Bounding an observable with 2-RDM conditions: 8 electrons in 6 orbitals of formic anhydride with its C2–O3–C4–O5 dihedral at 30°

Formic anhydride (C₂H₂O₃, SMILES O=COC=O, with its heavy atoms numbered from the left), turned about its O3–C4 bond so that the dihedral C2–O3–C4–O5 is 30° (from 0°). Bond lengths in Å: C4–O5 1.18; C4–H7 1.10. We keep 8 electrons in 6 localized RHF/6-31G* orbitals, and freeze the other 30. Filled in the mean field: 1 = sp(O5), 2 = σ(C4–H7), 3 = p(O3), 4 = π(C4–O5). Empty: 5 = π*(C4–O5), 6 = σ*(C4–H7).

H = Σ h_pq E_pq + ½ Σ (pq|rs)(E_pq E_rs − δ_qr E_ps), where E_pq = a_p†a_q + b_p†b_q, and a and b annihilate up and down electrons. Our bounds are for this finite model, defined by these rounded integrals, with h_pq = h_qp, (pq|rs) = (qp|rs) = (rs|pq) and all others zero. Repulsion integrals under 5 were replaced by their mean field. All energies are in millihartree.
h11 = −3807, h22 = −3320, h33 = −2858, h44 = −3518, h55 = −3096, h66 = −2411, h12 = 24, h13 = 6, h14 = −1, h16 = −16, h23 = 37, h26 = −338, h34 = −43, h35 = −108, h45 = 167, h56 = −11
(11|11) = 884, (11|22) = 264, (11|33) = 210, (11|44) = 594, (11|55) = 476, (11|66) = 281, (22|22) = 717, (22|33) = 295, (22|44) = 358, (22|55) = 450, (22|66) = 647, (33|33) = 705, (33|44) = 261, (33|55) = 335, (33|66) = 292, (44|44) = 604, (44|55) = 526, (44|66) = 362, (55|55) = 553, (55|66) = 442, (66|66) = 636
(14|14) = 64, (15|15) = 48, (16|16) = 7, (24|24) = 12, (25|25) = 36, (26|26) = 157, (35|35) = 30, (45|45) = 150, (46|46) = 8, (56|56) = 25
(11|12) = 6, (11|16) = 20, (11|26) = 43, (11|34) = −23, (11|35) = 39, (11|45) = −198, (22|12) = −8, (22|16) = −10, (22|26) = 24, (22|34) = 18, (22|35) = 31, (22|36) = −8, (22|45) = 95, (33|23) = −6, (33|26) = 44, (33|35) = −85, (33|36) = 16, (33|45) = 51, (44|16) = 8, (44|26) = 74, (44|34) = −8, (44|35) = 43, (44|45) = −96, (55|12) = −5, (55|26) = 106, (55|34) = 8, (55|35) = 38, (55|45) = 9, (66|12) = −6, (66|16) = −7, (66|34) = 16, (66|35) = 29, (66|36) = −9, (66|45) = 82
(13|14) = −7, (13|15) = 6, (14|15) = −52, (15|25) = −9, (15|56) = −5, (16|45) = −8, (23|25) = 6, (23|56) = 5, (24|25) = 20, (24|46) = 8, (24|56) = 15, (25|46) = 14, (25|56) = 27, (26|34) = 6, (26|35) = 12, (26|45) = 34, (34|45) = 22, (35|36) = −5, (46|56) = 13

We want two-sided bounds on A = S4·S5, the spin correlation of π(C4–O5) and π*(C4–O5), in the lowest singlet. Which conditions matter for it? The variational 2-RDM (two-electron reduced density matrix) lower bound, or bootstrap, is a semidefinite program. Its unknowns are the one- and two-body moments (expectation values), and it minimizes ⟨H⟩ under conditions that the true state meets. The moments that it finds, the minimizer, need not be those of any state. They can be taken real, and averaged over spin rotations. We start with the sum rules ⟨N⟩ = 8, ⟨E_pq N⟩ = 8⟨E_pq⟩ and ⟨S²⟩ = 0, and with ⟨O†O⟩ ≥ 0 for every O that removes two electrons (the P condition), adds two (Q) or moves one (G). To bound A, we minimize ⟨A⟩ or ⟨−A⟩ instead, with the ceiling ⟨H⟩ ≤ −16363.65, which is just above the energy of the trial state. At each step we try further conditions, going on to larger ones, up to a limit, if none gains much. We shortlist them by their results, and from that list keep the cheapest that narrows the range at least two thirds as much as the best. Tables also give the gain in the energy bound.

For orbital 1, say, α1 = a1†a1, β1 = b1†b1, α1′ = 1 − α1, n1 = E11, m1 = 2 − n1, S1 is its spin, and z1 and s1 project on zero and single occupation. A configuration lists the number of electrons in each orbital. We compare with a trial state, here the lowest singlet eigenvector, at −16363.655. Its main configurations, with their weights rounded down, are 222200 96.0%, 222020 2.6%, 202202 0.70%, 222110 0.24%, 212111 0.16%, 022220 0.05%. Numbers are computed in floating point unless they are called proved. Proved bounds are rounded outwards. Unproved energies and gains can be off by 1 in their last digit, as we round them so that they add up. Working uses the printed numbers, an expectation value given without working uses the unrounded moments, and a 0 may be a small number rounded.

The trial state has ⟨A⟩ = −0.00221. Adding λA to H, made Hermitian, would change its energy by λ⟨A⟩ − ½χλ² to second order, with χ = 0.00566 per hartree. So actual states with a small extra energy g can shift ⟨A⟩ by about √(2χg). P, Q and G bound the energy by −16365.508, which is g = 1.858 below the ceiling, and that suggests a range of ±0.00459. Diagonalizing H + λA for all λ shows that actual singlet states within that g shift it by −0.00699 and +0.00273 at most.

Step 1. The range is −0.00933 to 0.00053, a width of 0.00986. We always look at the end that is further from the trial state's value. Here that is the lower end, the minimizer of ⟨A⟩. We show a few of the moments, rounded, in units of 10⁻⁵. We mostly pick ones that differ a lot from the trial state's, or that A or a test below depends on.
moment | meaning | trial state | minimizer
m4 | holes in π(C4–O5) | 5781 | 7393
z2 | σ(C4–H7) empty | 772 | 895
S2·S5 | spin correlation of σ(C4–H7) and π*(C4–O5) | 25 | 83
S2·S6 | spin correlation of σ(C4–H7) and σ*(C4–H7) | −51 | −76
S4·S5 | spin correlation of π(C4–O5) and π*(C4–O5) | −221 | −933
E54 | an electron from π(C4–O5) to π*(C4–O5) | 5724 | 12025
E54n5 | an electron from π(C4–O5) to π*(C4–O5), times electrons in π*(C4–O5) | −1169 | −2628
Against the trial state, the minimizer changes the terms of H that move no electrons by +10.25. Among the others, it saves most on moving an electron from π(C4–O5) to π*(C4–O5) (−3.29), then a pair from π(C4–O5) to π*(C4–O5) (−2.57), then two electrons from σ(C4–H7) and π(C4–O5) to π*(C4–O5) and σ*(C4–H7) (−1.61).

In the first two steps we search separately for broken equations ⟨[H, E_pq]⟩ = 0, and may reserve a numbered test for one of them, even if other kinds of test promise more. To find the other numbered tests, we scan thousands of simple inequalities at the minimizer, and pick a few that it breaks, favouring short ones with a large estimated gain.

(1) An eigenstate's energy doesn't change to first order when π*(C4–O5) is rotated into π(C4–O5), so ⟨[H, E45]⟩ = 0. We write out the commutator's largest terms, with the moments as plain numbers, and add the others last.
⟨[H, E45]⟩ = ⟨−702 E54 − 105 E54² + 273 E54n5 − 97 m4 + 52.5 m4n5 + 222 E54m4 + 192 z4 + …⟩ = −702(0.12025) − 105(−0.33886) + 273(−0.02628) − 97(0.07393) + 52.5(0.13535) + 222(−0.02646) + 192(0.03042) + 5.778 ≈ −50.33, which is impossible.

(2) The spin of σ(C4–H7) can't pair fully with π(C4–O5) and σ*(C4–H7) at once. They have spin j ≤ 1, and its product with a spin ½ is at least −(j + 1)/2. So S2·(S4 + S6) ≥ −s2.
⟨s2 + S2·S4 + S2·S6⟩ = 102 + (−88) + (−76) = −62, which is impossible. The trial state gives 32.

(3) The spin of π*(C4–O5) can couple to σ(C4–H7) only while that holds one electron, and S2·S5 is −¾ in a singlet and ¼ in a triplet. So S2·S5 ≤ ¼ s2.
⟨¼ s2 − S2·S5⟩ = ¼(102) − 83 = −57.5, which is impossible. The trial state gives 24.3.

Erdahl's T2 condition is ⟨O†O + OO†⟩ ≥ 0 for any sum O of products of a creator followed by two annihilators. The three-body terms cancel. Braces limit O to some orbitals. Three sets in braces give the orbitals for each of O's three factors. Doublet or quartet limits O to that spin. We can ask that a few orbitals have a positive reduced density matrix, with only the electron numbers and spins that the other orbitals can complete. Its higher moments are new unknowns, shared with any other condition on those orbitals. The Brillouin conditions are ⟨[H, E_pq]⟩ = 0, which holds in any eigenstate.
A condition's cost is its number of Lagrange multipliers: one for an equation or inequality, and r(r + 1)/2 for each spin block with r rows, which makes 2034 for P, Q and G.
To search for good orbitals for a type of condition, we estimate the gains of many choices for the end that we look at, solve with up to three of the most promising, and list the best for that end. Other candidates may just take the orbitals of a numbered test. In all we solve with 14 conditions, and list 9.
condition | cost | energy gain | least ⟨A⟩ | greatest ⟨A⟩ | width
(3) alone | 1 | 0.043 | −0.00903 | 0.00053 | 0.00956
(2) alone | 1 | 0.060 | −0.00897 | 0.00053 | 0.00950
(1) alone | 1 | 0.000 | −0.00579 | −0.00051 | 0.00528
Brillouin conditions | 15 | 0.000 | −0.00576 | −0.00057 | 0.00519
(3) for every choice of orbitals | 30 | 0.047 | −0.00901 | 0.00050 | 0.00951
quartet T2 on {2,5,6} | 45 | 0.566 | −0.00760 | 0.00040 | 0.00800
density matrix of {2,5,6} | 91 | 1.113 | −0.00594 | −0.00014 | 0.00580
density matrix of {2,4,6} | 91 | 0.985 | −0.00639 | −0.00005 | 0.00634
T2 on {2,4}†{2,4}{5,6} | 172 | 1.092 | −0.00622 | −0.00006 | 0.00616
The Brillouin conditions close 0% of the energy gap, but 47% of the range. We keep (1) alone.

Step 2. We look at the lower end, the minimizer of ⟨A⟩. The unit is now 10⁻⁴.
moment | meaning | trial state | minimizer
m4 | holes in π(C4–O5) | 578 | 697
z2 | σ(C4–H7) empty | 77 | 92
z4 | π(C4–O5) empty | 268 | 305
S4·S5 | spin correlation of π(C4–O5) and π*(C4–O5) | −22 | −58
E54² | a pair from π(C4–O5) to π*(C4–O5) | −3217 | −3401
With K = n5 + n6 electrons excited, ⟨K(K − 1)⟩/⟨K⟩ would be 1 for double excitations alone. It is 1.00 in the trial state and 1.19 in the minimizer, whose excitations come in larger bunches.

(4) W = S2·S6 − 2 S2·S5 vanishes unless σ(C4–H7) has an unpaired electron. If only orbital 6 has one too, W ≥ −¾, and if only 5 has, W ≥ −½. If both have, W is −¼ in the quartet and ¼ ± ½√7 in the doublets. So, rounding down, W ≥ −(9/8) s2.
⟨(9/8) s2 + S2·S6 − 2 S2·S5⟩ = (9/8)(10) + (−9) − 2(12) = −21.75, which is impossible. The trial state gives 12.1.

(5) This tests the amplitude for moving two electrons from σ(C4–H7) and π*(C4–O5) to π(C4–O5) and σ*(C4–H7) with the T2 operators u = b4†a4a5, v = b4†a2a6 and w = b2†a4a6, writing (u,v) for ⟨u†v + vu†⟩.
(u,u) = ⟨α4β4′α5 + α4′β4α5′⟩ = ⟨α4′ − α4′β4′ − α4′α5 + β4′α5⟩ = 348 − 305 − 348 + 310 = 5
(v,v) = ⟨α2β4′α6 + α2′β4α6′⟩ = ⟨α2′ − α2′β4′ − α2′α6 + β4′α6⟩ = 97 − 32 − 96 + 29 = −2, which is already impossible
(w,w) = ⟨β2′α4α6 + β2α4′α6′⟩ = ⟨α4′ − β2′α4′ + β2′α6 − α4′α6⟩ = 348 − 32 + 90 − 26 = 380
(u,v) = ⟨a2†a6†a5a4⟩ = 0
(u,w) = ⟨−a6†b4†b2a5⟩ = 64
(v,w) = ⟨−a4†b4†b2a2⟩ = −40
For O = 5u − 4v − w, (O,O) = 25(5) + 16(−2) + 380 − 40(0) − 10(64) + 8(−40) = −487, which is impossible. The trial state gives 41.

T1 is like T2, but for products of three annihilators.
We solve with 12 conditions, and list 7.
condition | cost | energy gain | least ⟨A⟩ | greatest ⟨A⟩ | width
(4) alone | 1 | 0.035 | −0.00558 | −0.00051 | 0.00507
(5) with any coefficients | 6 | 0.964 | −0.00427 | −0.00067 | 0.00360
Brillouin conditions | 15 | 0.000 | −0.00576 | −0.00057 | 0.00519
quartet T2 on {2,4,5,6}†{2,6}{4,6} | 78 | 0.972 | −0.00420 | −0.00098 | 0.00322
density matrix of {2,5,6} | 91 | 1.117 | −0.00396 | −0.00118 | 0.00278
T2 on {2,4}†{2,4}{5,6} | 172 | 1.093 | −0.00401 | −0.00103 | 0.00298
T1 on {2,4,5,6} | 220 | 1.292 | −0.00344 | −0.00120 | 0.00224
The Brillouin conditions close 0% of the energy gap, and 2% of the range. We keep quartet T2 on {2,4,5,6}†{2,6}{4,6}.

Step 3. We look at the lower end, the minimizer of ⟨A⟩. The unit is now 10⁻⁵.
moment | meaning | trial state | minimizer
m4 | holes in π(C4–O5) | 5781 | 6628
n5 | electrons in π*(C4–O5) | 6072 | 7009
S4·S5 | spin correlation of π(C4–O5) and π*(C4–O5) | −221 | −420
E54² | a pair from π(C4–O5) to π*(C4–O5) | −32172 | −33840
E42E65 | electrons from σ(C4–H7) to π(C4–O5) and from π*(C4–O5) to σ*(C4–H7) | −1895 | −2500

(6) This tests the amplitude for moving two electrons from σ(C4–H7) and π*(C4–O5) to π(C4–O5) and σ*(C4–H7) with the T2 operators u = b2†a2a6, v = b2†a4a5 and w = b4†a2a5.
(u,u) = ⟨α2β2′α6 + α2′β2α6′⟩ = ⟨α2′ − α2′β2′ − α2′α6 + β2′α6⟩ = 920 − 808 − 870 + 804 = 46
(v,v) = ⟨β2′α4α5 + β2α4′α5′⟩ = ⟨α4′ − β2′α4′ + β2′α5 − α4′α5⟩ = 3314 − 203 + 291 − 3311 = 91
(w,w) = ⟨α2β4′α5 + α2′β4α5′⟩ = ⟨α2′ − α2′β4′ − α2′α5 + β4′α5⟩ = 920 − 203 − 227 + 3030 = 3520
(u,v) = ⟨a2†a6†a5a4⟩ = −11
(u,w) = ⟨−a6†b4†b2a5⟩ = 519
(v,w) = ⟨−a4†b4†b2a2⟩ = −406
For O = 5u − 2v − w, (O,O) = 25(46) + 4(91) + 3520 − 20(−11) − 10(519) + 4(−406) = −1560, which is impossible. The trial state gives 341.

T2′ extends T2 by letting each of its two squares add its own single annihilators, on any of the same orbitals, to O. A triangle inequality says that the probabilities of an occupation pattern on three spin orbitals and of its opposite have a nonnegative sum.
We solve with 8 conditions, and list 7.
condition | cost | energy gain | least ⟨A⟩ | greatest ⟨A⟩ | width
(6) alone | 1 | 0.168 | −0.00389 | −0.00109 | 0.00280
Brillouin conditions | 15 | 0.006 | −0.00415 | −0.00103 | 0.00312
doublet T1 on {2,5}{2,4,6}{4,5,6} | 171 | 0.415 | −0.00338 | −0.00130 | 0.00208
T1 on {2,4,5,6} | 220 | 0.428 | −0.00335 | −0.00131 | 0.00204
all triangle inequalities | 440 | 0.000 | −0.00420 | −0.00098 | 0.00322
density matrix of {2,4,5,6} | 507 | 0.713 | −0.00284 | −0.00164 | 0.00120
T2′ on {2,4}†{2,4}{4,5,6} | 520 | 0.266 | −0.00364 | −0.00121 | 0.00243
We keep the density matrix of {2,4,5,6}.

For comparison, we add whole conditions to P, Q and G in place of ours.
condition | cost | energy gap | width | width with the Brillouin conditions too
all of T1 | 2695 | 0.181 | 0.00292 | 0.00121
all of T2′ | 30201 | 0.006 | 0.00071 | 0.00028

For the conditions that we kept, the Lagrange multipliers write A and −A as constants plus terms with nonnegative expectation values (sum-of-squares certificates, too long to print). Rounding them and the trial state, checking in exact arithmetic and rounding the result outwards proves −0.00284 ≤ ⟨A⟩ ≤ −0.00164.